Bazley's bounds for two electrons on a 4-sphere

Two electrons on the surface of a 4-sphere in ℝ⁵ have H = −½(∇₁² + ∇₂²) + V, with V = 5/r along the chord r, for unit radius. For a radius of 5 bohr the energy is E/25 hartree. E is the third level of symmetry ¹S, whose states are functions of r alone.

Bounds are rounded outwards (lower ones down, upper ones up). Gaps and other percentages come from the printed numbers.

Write the state as f(r) times the free state with orbital momenta 0 and 0. On f, H = K + V, and means ⟨…⟩ have the weight r³(4 − r²) on [0, 2]. Here Krᵏ = ¼k(k + 6) rᵏ − k(k + 2) rᵏ⁻², so Kr² = −8 + 4r² and Kr⁴ = −24r² + 10r⁴. ⟨Krᵏ⟩ = 0 and ⟨r⟩ = 48/35 give ⟨r²⟩ = 2, ⟨r³⟩ = 64/21, ⟨r⁴⟩ = 24/5, ⟨r⁵⟩ = 256/33, ⟨r⁶⟩ = 64/5, ⟨r⁷⟩ = 3072/143, ⟨r⁸⟩ = 256/7 and ⟨r⁹⟩ = 4096/65.

K has eigenfunctions f₀ = 1, f₁ = 1 − (1/2)r² and f₂ = 1 − (5/4)r² + (5/16)r⁴, at 0, 4 and 10, and ⟨f₁²⟩ = ⟨1 − r² + (1/4)r⁴⟩ = 1 − 2 + 6/5 = 1/5 and ⟨f₂²⟩ = ⟨1 − (5/2)r² + (35/16)r⁴ − (25/32)r⁶ + (25/256)r⁸⟩ = 1 − 5 + 21/2 − 10 + 25/7 = 1/14. If P projects on the first n, Schwarz's inequality gives Bazley's V ≥ P(PV⁻¹P)⁻¹P. K plus this smaller operator is an n × n matrix with all other levels untouched, so its levels are lower bounds. V⁻¹ = r/5 needs
⟨f₀|r|f₀⟩ = ⟨r⟩ = 48/35
⟨f₀|r|f₁⟩ = ⟨r − (1/2)r³⟩ = 48/35 − 32/21 = −16/105
⟨f₁|r|f₁⟩ = ⟨r − r³ + (1/4)r⁵⟩ = 48/35 − 64/21 + 64/33 = 304/1155
⟨f₀|r|f₂⟩ = ⟨r − (5/4)r³ + (5/16)r⁵⟩ = 48/35 − 80/21 + 80/33 = −16/1155
⟨f₁|r|f₂⟩ = ⟨r − (7/4)r³ + (15/16)r⁵ − (5/32)r⁷⟩ = 48/35 − 16/3 + 80/11 − 480/143 = −688/15015
⟨f₂|r|f₂⟩ = ⟨r − (5/2)r³ + (35/16)r⁵ − (25/32)r⁷ + (25/256)r⁹⟩ = 48/35 − 160/21 + 560/33 − 2400/143 + 80/13 = 464/5005.
Normalized, V⁻¹ ≈ [[0.2743, −0.06815, −0.01037], [−0.06815, 0.2632, −0.07667], [−0.01037, −0.07667, 0.2596]], which is inverted before rounding.
For n = 3, inverting and adding K gives [[3.9558, 1.1710, 0.5039], [1.1710, 8.5037, 1.3770], [0.5039, 1.3770, 14.2792]], with third eigenvalue 14.644 < 18, so E ≥ 14.644.

Rayleigh–Ritz in the same functions gives upper bounds. Here are the bounds on E, with gaps relative to V's shift of this level, about 5.04.
n | lower | upper | gap
3 | 14.644 | 15.872 | 24%
4 | 14.928 | 15.100 | 3.4%
8 | 15.027 | 15.043 | 0.32%
16 | 15.0382 | 15.0401 | 0.038%
32 | 15.03970 | 15.03993 | 0.0046%
The last step divides the gap by 0.038/0.0046 ≈ 8.3 ≈ 2^3.1, and 93% of the rest is the lower bound's, measured from the middle of the final enclosure. Even functions miss the cusp f′(0)/f(0) = 5/3. Inner projections and Rayleigh–Ritz on 8 powers of r, odd ones included (30 ms), give 15.03991311640 ≤ E ≤ 15.03991311662.